A lower bound on the ¹S energy of Se²⁸⁺ from three moments of the distance between electrons

In Se²⁸⁺, N = 6 electrons move around a fixed nucleus of charge Z = 34. In atomic units their nonrelativistic Hamiltonian is H = Σ h_i + Σ 1/r_ij, with h = −½∇² − Z/r and the second sum over the 15 pairs. We bound E, the lowest energy with total spin S = 0, orbital angular momentum L = 0 and even parity, in the continuum and not just in a basis set. H conserves those and the z components of S and L, so we fix them all. States and levels of H always mean those of this sector. Working is shown rounded, but the final bounds have been verified in interval arithmetic from the exact integrals. Bounds on E are rounded outwards, and the windows between them come from the printed numbers. Some other working uses unrounded values, so its last digits may not match, and a number printed as zero may only be small.

Shells and pairs
The levels of h are −Z²/2n², which is −578 for the K shell (1s) and −144.5 for the L shell (2s and 2p). Call everything orthogonal to them external, or X. There h ≥ −Z²/18 = −64.2. The lowest occupation of the shells is K²L⁴, with a one-electron energy of −(3/2)Z² = −1734. It has two ¹S terms, from the configurations A = 1s² 2s² 2p² and B = 1s² 2p⁴.

The mean of any function of r₁₂ in a pair state is a combination of the direct and exchange radial integrals F^k and G^k of its k-th Legendre component. For Z = 1 these are:
integral | r₁₂ | 1/r₁₂ | 1/r₁₂²
F⁰(1s,1s) | 35/16 | 5/8 | 2/3
F⁰(1s,2s) | 1007/162 | 17/81 | 0.09007
G⁰(1s,2s) | −896/19683 | 16/729 | 512/10935
F⁰(1s,2p) | 2549/486 | 59/243 | 0.08833
G¹(1s,2p) | −896/2187 | 112/2187 | 256/3645
F⁰(2s,2s) | 2167/256 | 77/512 | 4/105
F⁰(2s,2p) | 2001/256 | 83/512 | 17/420
G¹(2s,2p) | −837/256 | 45/512 | 3/56
F⁰(2p,2p) | 1815/256 | 93/512 | 11/210
F²(2p,2p) | −165/256 | 45/512 | 2/21

They scale as 1/Z, Z and Z². Here are the pair states at Z = 34, with the mean number of pairs that the ¹S terms have in each.
pair | number in A | number in B | integrals | ⟨r₁₂⟩ | ⟨1/r₁₂⟩ | ⟨1/r₁₂²⟩
1s² ¹S | 1 | 1 | F⁰ | 0.06434 | 21.25 | 770.7
1s2s ¹S | 1 | 0 | F⁰ + G⁰ | 0.1815 | 7.882 | 158.2
1s2s ³S | 3 | 0 | F⁰ − G⁰ | 0.1842 | 6.390 | 49.99
1s2p ¹P° | 1 | 2 | F⁰ + (1/3)G¹ | 0.1502 | 8.836 | 129.2
1s2p ³P° | 3 | 6 | F⁰ − (1/3)G¹ | 0.1583 | 7.675 | 75.05
2s² ¹S | 1 | 0 | F⁰ | 0.2490 | 5.113 | 44.04
2s2p ¹P° | 1 | 0 | F⁰ + (1/3)G¹ | 0.1978 | 6.508 | 67.43
2s2p ³P° | 3 | 0 | F⁰ − (1/3)G¹ | 0.2619 | 4.516 | 26.15
2p² ¹S | 1 | 4/3 | F⁰ + (2/5)F² | 0.2009 | 7.371 | 104.6
2p² ³P | 0 | 3 | F⁰ − (1/5)F² | 0.2123 | 5.578 | 38.53
2p² ¹D | 0 | 5/3 | F⁰ + (1/25)F² | 0.2078 | 6.295 | 64.96
The pairs 2s² ¹S and 2p² ¹S have the same symmetry. The element between them, −G¹(2s,2p)/√3, is 0.05552 for r₁₂, −1.725 for 1/r₁₂ and −35.75 for 1/r₁₂². That is all that connects A and B, with a factor 2√3/3.

The upper bound
Summed over the pairs, the repulsion is 21.25 + 7.882 + 3·6.390 + 8.836 + 3·7.675 + 5.113 + 6.508 + 3·4.516 + 7.371 = 112.7 in A, likewise 122.0 in B, and −2.0 between them. The lower eigenvalue of that matrix is 112.3, so the hydrogenic state has the energy −1621.7. With Z − q in place of Z in its orbitals, it has −(3/2)(Z² − q²) + 3.303(Z − q). That is least at q = 1.10, and gives E ≤ −1623.5. Hydrogenic orbitals with the separate charges 33.7 for 1s, 32.4 for 2s and 31.4 for 2p, made orthogonal in order of n, give E ≤ −1624.2 from A alone.

A first lower bound
Bazley's inequality says that 1/r₁₂ ≥ Π(Π r₁₂ Π)⁻¹Π for any projector Π on pair states. For each pair we may choose Π according to where the other electrons are, since that commutes with everything that acts on the pair. Take Π to project on the KK, KL or LL pair states, whichever makes the number of K electrons 2. The resulting Hamiltonian conserves the occupation of the shells. With two K electrons, each pair within the K and L shells keeps a repulsion of 1/⟨r₁₂⟩. The exception is 2s² ¹S with 2p² ¹S, whose 2 × 2 matrix has to be inverted. That gives them 4.280 and 5.303, with −1.183 between them. All other pairs keep nothing.

In K²L⁴ the repulsion kept is 15.54 + 5.510 + 3·5.430 + 6.656 + 3·6.318 + 4.280 + 5.055 + 3·3.818 + 5.303 = 89.0 in A, likewise 96.0 in B, and −1.4 between them. The lower eigenvalue of that matrix is 88.8, which gives an energy of −1645.2. In K²L³X, the K and L electrons must have spin 1/2. Of such terms, 1s² 2s² 2p with 1s² 2p³ ²P° keeps the least repulsion, 15.54 + 5.510 + 3·5.430 + (1/2)·6.656 + (3/2)·6.318 + 4.280 + (1/2)·5.055 + (3/2)·3.818 = 62.7 in 1s² 2s² 2p, likewise 68.6 in 1s² 2p³, and −1.0 between them. The lower eigenvalue of that matrix is 62.5. In the same way, each other occupation that occurs in the sector has a floor under its energy.
occupation | one-electron energy ≥ | lowest term | repulsion kept | floor
K²L³X | −1653.7 | 1s² 2s² 2p with 1s² 2p³ ²P° | 62.5 | −1591.2
K²L²X² | −1573.4 | 1s² 2s² with 1s² 2p² ¹S | 41.3 | −1532.1
KL⁵ | −1300.5 | – | 0 | −1300.5
KL⁴X | −1220.2 | – | 0 | −1220.2
KL³X² | −1139.9 | – | 0 | −1139.9
L⁶ | −867.0 | – | 0 | −867.0
L⁵X | −786.7 | – | 0 | −786.7
L⁴X² | −706.4 | – | 0 | −706.4
Of the remaining occupations that symmetry doesn't rule out, K²LX³ has the lowest floor, −1466.7.
Every floor is higher, so E ≥ −1645.3.

Spending the spare energy
The other occupations have energy to spare, and we can trade it for more repulsion in the lowest one. Write V = 1/r₁₂, W = Π(Π r₁₂ Π)⁻¹Π and Q = 1 − Π. Bazley's inequality loses Δ = ΠVΠ − W. For any operator Y, expanding (1 − r₁₂Y)†V(1 − r₁₂Y) ≥ 0 gives V ≥ Y + Y† − Y†r₁₂Y. With Y = (1 − τ)W + τVΠ, that is V ≥ ΠVΠ − (1 − τ)²Δ + τ(QVΠ + ΠVQ). The last term takes the pair out of Π, and we remove it by completing a square with any κ > 0:
V ≥ ΠVΠ − (1 − τ)²Δ − τ²σ²/κ − κQ, where σ² = ΠV²Π − (ΠVΠ)².
The best τ is Δκ/(Δκ + σ²), which recovers τΔ. In return, a pair that is outside Π now attracts with strength κ. We use this only where the other electrons' shells are those of K²L⁴ less a pair in Π, with its own κ and τ for KK, KL and LL pairs, and keep Bazley's inequality elsewhere.

For example, 1s2p ³P° has Δ = 7.675 − 1/0.1583 = 1.36 and σ² = 75.05 − 7.675² = 16.1. For small κ a class of pairs recovers about κΔ²/σ². Summed over the pairs:
pairs | Δ | σ² | Δ²/σ² in A
KK | 5.71 | 319 | 0.10
KL | 11.5 in A, 12.5 in B | 223 in A, 199 in B | 0.59
LL | 6.45 in A, 7.83 in B, −0.627 between | 105 in A, 128 in B, −16.4 between | 0.40

Each other occupation pays for every pair whose removal leaves the same shells as removing a pair from K²L⁴. Its spare energy, the height of its floor above −1645.2, has to cover both that payment and the gain in the bound.
occupation | spare energy | payment
K²L³X | 54.0 | 2κ_KL + 3κ_LL
K²L²X² | 113.1 | κ_LL
KL⁵ | 344.7 | 5κ_KK + 10κ_KL
KL⁴X | 425.0 | κ_KK + 4κ_KL
KL³X² | 505.3 | κ_KL
L⁶ | 778.2 | 15κ_KK
L⁵X | 858.5 | 5κ_KK
L⁴X² | 938.8 | κ_KK

The occupation with the least to spare for each payment is K²L³X. A unit of its spare energy buys at first 0.59/2 = 0.30 from KL pairs or 0.40/3 = 0.13 from LL pairs. It pays nothing for KK pairs, so only the other occupations limit κ_KK. We optimize the prices in several forms, to two digits, and note which occupation has the least left over.
form | κ_KK | κ_KL | κ_LL | least left over | gain
all equal | 9.4 | 9.4 | 9.4 | K²L³X | 6.9
only KK pairs | 51 | 0 | 0 | L⁶ | 2.7
only KK and KL pairs | 21 | 23 | 0 | K²L³X | 7.8
only KK and LL pairs | 51 | 0 | 16 | K²L³X | 5.9
all free | 41 | 13 | 6.1 | KL⁵ | 8.8

The proof
KK pairs: σ²/κ is 319/41 = 7.78, so take τ = 0.42 ≈ 5.71/(5.71 + 7.78). The loss is 0.58²·5.71 + 0.42²·7.78 = 3.29.
KL pairs: σ²/κ is 223/13 = 17.2, so take τ = 0.40 ≈ 11.5/(11.5 + 17.2). The loss is 0.60²·11.5 + 0.40²·17.2 = 6.89 in A, 6.95 in B.
LL pairs: σ²/κ is 105/6.1 = 17.1, so take τ = 0.27 ≈ 6.45/(6.45 + 17.1). The loss is 0.73²·6.45 + 0.27²·17.1 = 4.69 in A, 5.70 in B, −0.530 between.
So K²L⁴ keeps a repulsion of 97.8 in A, 106.1 in B and −1.5 between them, with the lower eigenvalue 97.6, for an energy of −1636.4. After paying, the lowest other floors are −1300.5 − 5·41 − 10·13 = −1635.5 for KL⁵, −1591.2 − 2·13 − 3·6.1 = −1635.5 for K²L³X and −1532.1 − 6.1 = −1538.2 for K²L²X².

Result
−1636.5 ≤ E ≤ −1624.2. The window of 12.3 is 11% of the hydrogenic state's repulsion, where Bazley's inequality alone left 21.1.